Barta bounds for the odd (1,0) level of charges 1 and 1 in a plane at R = 4

An electron in ℝ² has H = −½Δ − 1/r_A − 1/r_B in atomic units, with A and B fixed 4 apart. With ξ = (r_A+r_B)/4 and η = (r_B−r_A)/4, the odd (1,0) state is y f(ξ)g(η), y being the coordinate across the axis, where f has one node and g has no node. We enclose its energy E without any integral.

Bounds are rounded outwards (lower ones down, upper ones up). Gaps come from the printed bounds.

For E = −(1/8)p², 2r_Ar_B(H−E) acts on fg as the sum of
X = −(ξ²−1)∂² − 3ξ∂ + p²(ξ²−1) − 8ξ and Y = −(1−η²)∂² + 3η∂ + p²(1−η²).
X's second eigenvalue α and Y's lowest β grow with p and cancel at this level, so α + β ≥ 0 at some p proves E ≥ −(1/8)p². Barta's inequality, applied between the nodes, keeps them within the ranges of Xf/f and Yg/g for trial functions with the right numbers of nodes. These ratios have poles unless Xf and Yg vanish at the nodes.

From below, take p = 1.338, t = (ξ−1)/(ξ+1) in [0,1), and f = (ξ+1)^(1.49) e^(−1.338ξ)h(t). Then Xf/f has the term (2.676×2.99 − 8)ξ ≥ 0.00124, and the rest is −6.2222 − 2.9651t − [t(1−t)²h″ + (1.5 − 4.372t − 2.48t²)h′]/h. Put h = (t−0.297)exp(∫v dt) with v ≈ 0.0587, which makes Xf vanish at 0.297. That makes the rest
−1.2598 − 0.0317t + 0.0351t² − 0.0034t³,
whose turning and end values are −1.2598 at t = 0, −1.2674 at 0.49 and −1.2599 at 1. Adding the ξ term's 0.00124, α ≥ −1.267.
Put g = exp(∫v dη) with v = 0.47η. Then Yg/g = 1.7902 − 1.7902η² − (1−η²)(0.47 + 0.2209η²) + 3η(0.47η)
= 1.3202 − 0.1311η² + 0.2209η⁴,
whose turning and end values are 1.3202 at η = 0, 1.3008 at ±0.54 and 1.4100 at ±1. So β ≥ 1.300, α + β ≥ 0.033, and E ≥ −(1/8)(1.338)² ≥ −0.2238. Here and below, coefficients are shown rounded, but each step and value uses the exact ones.

From above, take p = 1.332, and f = (ξ+1)^(1.503) e^(−1.332ξ)h(t). Then Xf/f has the term (2.664×3.003 − 8)ξ ≤ −0.000008, and the rest is −6.2585 − 3.0105t − [t(1−t)²h″ + (1.5 − 4.322t − 2.506t²)h′]/h. Put h = (t−0.2993)exp(∫v dt) with v ≈ 0.0615, which makes Xf vanish at 0.2993. That makes the rest
−1.3390 − 0.0336t + 0.0387t² − 0.0038t³,
whose turning and end values are −1.3390 at t = 0, −1.3466 at 0.47 and −1.3377 at 1. Adding the ξ term's −0.000008, α ≤ −1.337.
Put g = exp(∫v dη) with v = 0.444η. Then Yg/g = 1.7742 − 1.7742η² − (1−η²)(0.444 + 0.1971η²) + 3η(0.444η)
= 1.3302 − 0.1954η² + 0.1971η⁴,
whose turning and end values are 1.3302 at η = 0, 1.2818 at ±0.70 and 1.3320 at ±1. So β ≤ 1.332, α + β ≤ −0.005, and E ≤ −(1/8)(1.332)² ≤ −0.22177.

At p = 1.338, α's floor −1.267 becomes −2.44 with the node 0.297 at 0.287 and −1.73 with the node 0.297 at 0.307. At p = 1.338, β's floor 1.300 becomes 0.00 without the coefficient 0.47. Without (ξ+1)^(1.49), Xf/f would fall like −3.986ξ and give no bound.

Tuning p, the nodes and the polynomials in the two exponents, of the listed degrees in t and η, gives these bounds on E. It starts from a fit to the finite-difference results below. The slack is how far the floors lie under α and β at the true p.
degrees | lower | upper | gap/(−E) | slack under α, β | time
1, 0 | −0.257 | −0.212 | 20% | 0.002, 1 | 40 ms
1, 2 | −0.2230 | −0.2219 | 0.49% | 0.002, 0.02 | 40 ms
2, 4 | −0.222638 | −0.222604 | 0.015% | 6×10⁻⁵, 0.0009 | 50 ms
2, 6 | −0.2226191 | −0.2226161 | 0.0013% | 6×10⁻⁵, 2×10⁻⁵ | 50 ms
3, 8 | −0.222617318 | −0.222617253 | 2.9×10⁻⁵% | <10⁻⁶, 1×10⁻⁶ | 60 ms

Finite differences, uncertified, give E ≈ −0.222617 and α = −β ≈ −1.310, with f vanishing at t ≈ 0.298. At degree 2, the best Yg/g touches its floor at ±0.55 (weight 1.00), the weights being the Lagrange multipliers of the search for the highest floor. As a distribution these have ⟨η²⟩ = 0.30, against the true 0.28.